The monomer–dimer gas on a three-dimensional net with coordination 4 and 5

The infinite net has sites A, B and C in each cell (r₁,r₂,r₃). The bonds are A–B(1,0,0), A–C, A–C(0,1,0), A–C(0,0,−1), B–B(0,1,0), B–C, B–C(0,1,0) and their translates, where a bare letter means cell 0. Dimers cover bonds, no two sharing a site, with activity z = 2. Bound the pressure p = lim (ln Z)/N per site.

Bounds are rounded outwards (lower ones down, upper ones up). Gaps and percentages come from the printed numbers.

By Heilmann–Lieb the matching polynomial's roots are real, with squares x ≤ 4(5 − 1) = 16. So p is the mean of g(x) = ½ ln(1 + 2x), whose derivatives alternate in sign. By Godsil, ⟨xᵏ⟩ counts closed walks of length 2k on the tree of self-avoiding paths.

From A, the paths of 1, 2, … steps number 4, 16, 58, 206, 722, and the closed walks of 2, 4, … steps 4, 4² + 4×4 = 32, 4³ + 2×4×16 + 4×4² + 58 = 314, then 3396 and 38858.
From B, the paths of 1, 2, … steps number 5, 19, 64, 228, 810, and the closed walks of 2, 4, … steps 5, 5² + 3 + 4×4 = 44, 5³ + 2×5×19 + 3² + 4×4² + 64 = 452, then 5000 and 57830.
From C, the paths of 1, 2, … steps number 5, 17, 64, 226, 788, and the closed walks of 2, 4, … steps 5, 5² + 3×3 + 2×4 = 42, 5³ + 2×5×17 + 3×3² + 2×4² + 64 = 418, then 4538 and 51926.
With one ring of 3 bonds per cell, the mean first departs from that on the tree of all non-reversing paths at k = 3: 1190/3 − 6×1/3 = 1184/3.

For k = 0, 1, …, the moments mₖ = ⟨xᵏ⟩ begin 1, 14/3, 118/3, 1184/3, 12934/3, 49538, 1765972/3, 21495908/3. The means of (16 − x)xᵏ begin 34/3, 106/3, 704/3, 6010/3, 58330/3, 611852/3.

A Gauss, Radau or Lobatto rule replaces the spectrum by a few weighted nodes with the same moments up to order K, fixing none, one or both ends of x's range as nodes. The others are the roots of a polynomial that is orthogonal under the weight which vanishes at those ends. The rule integrates a Hermite interpolant of g, whose remainder has one sign, so rules with a node at 0 give lower bounds and the others upper bounds.
K = 1: Lobatto gives (17/24) g(0) + (7/24) g(16), so p ≥ 0.509.
   Gauss gives g(14/3), so p ≤ 1.168.
K = 2: Radau gives (79/177) g(0) + (98/177) g(59/7), so p ≥ 0.797.
   Radau gives (578/657) g(53/17) + (79/657) g(16) ≈ 0.871 + 0.210, so p ≤ 1.081.
K = 3: Lobatto gives 0.3758 g(0) + 0.5685 g(352/53) + (221/3968) g(16) ≈ 0 + 0.756 + 0.097, so p ≥ 0.853.
   Gauss, from the roots of 79x² − 950x + 1326, gives 0.6529 g(1.612) + 0.3471 g(10.41) ≈ 0.4703 + 0.5350, so p ≤ 1.006.
K = 4: Radau, from the roots of 221x² − 3447x + 10363, gives 0.2866 g(0) + 0.4769 g(4.067) + 0.2365 g(11.53) ≈ 0 + 0.527 + 0.376, so p ≥ 0.903.
   Radau, from the roots of 3175x² − 32429x + 35361, gives 0.5815 g(1.241) + 0.3914 g(8.973) + 0.02705 g(16) ≈ 0.363 + 0.576 + 0.047, so p ≤ 0.986.
K = 5: Lobatto, from the roots of 35361x² − 487985x + 1236055, gives 0.2561 g(0) + 0.44791 g(3.343) + 0.28265 g(10.46) + 0.013353 g(16) ≈ 0 + 0.457 + 0.436 + 0.023, so p ≥ 0.916.
   Gauss, from the roots of 26727x³ − 511595x² + 2392381x − 1589964, gives 0.4697 g(0.7937) + 0.3592 g(6.139) + 0.17107 g(12.209) ≈ 0.2233 + 0.4645 + 0.2767, so p ≤ 0.965.
K = 6: Radau, from the roots of 397491x³ − 9031797x² + 57778507x − 90383198, gives 0.2116 g(0) + 0.3817 g(2.319) + 0.2781 g(7.746) + 0.1286 g(12.66) ≈ 0 + 0.330 + 0.390 + 0.210, so p ≥ 0.930.
   Radau, from the roots of 3798401x³ − 65891535x² + 270388257x − 150056018, gives 0.4294 g(0.6558) + 0.35173 g(5.2778) + 0.2122 g(11.41) + 0.006672 g(16) ≈ 0.1799 + 0.4304 + 0.3364 + 0.0117, so p ≤ 0.959.

Gaps are relative to the last row's midpoint, p ≈ 0.944, and some odd K are skipped.
K | p ≥ | p ≤ | gap/p
6 | 0.930 | 0.959 | 3.1%
7 | 0.934 | 0.952 | 1.9%
8 | 0.938 | 0.950 | 1.3%
10 | 0.9416 | 0.9458 | 0.44%
12 | 0.9427 | 0.9445 | 0.19%
13 | 0.9429 | 0.9441 | 0.13%
These rules and 13 exact moments took 2 s. The Mayer series begins 14/3 − 118/3 + 4736/9 − 25868/3 ≈ −8131, with growing terms. At K = 8, knowing only x ≤ 32 gives p ≤ 0.951, and having no ceiling p ≤ 0.952, which multiply the gap by 1.1 and 1.2.

The covered share of the sites is ρ = ⟨zx/(1 + zx)⟩. Its derivatives in x alternate too, and the rules without the top node are Padé approximants. These are the first few.
ρ ≤ 14z/(3 + 14z) ≤ 0.9033
ρ ≥ 98z/(21 + 177z) ≥ 0.5226
ρ ≤ (1106z + 3978z²)/(237 + 2850z + 3978z²) ≤ 0.8296
ρ ≥ (3094z + 22180z²)/(663 + 10341z + 31089z²) ≥ 0.6513
ρ ≤ (374178z + 4008544z² + 4769892z³)/(80181 + 1534785z + 7177143z² + 4769892z³) ≤ 0.7847
K = 13 gives 0.7339 ≤ ρ ≤ 0.7396. The Bethe approximation, which ignores rings, gives p ≈ 0.9448, and that lies 0.074% of p above the upper bound.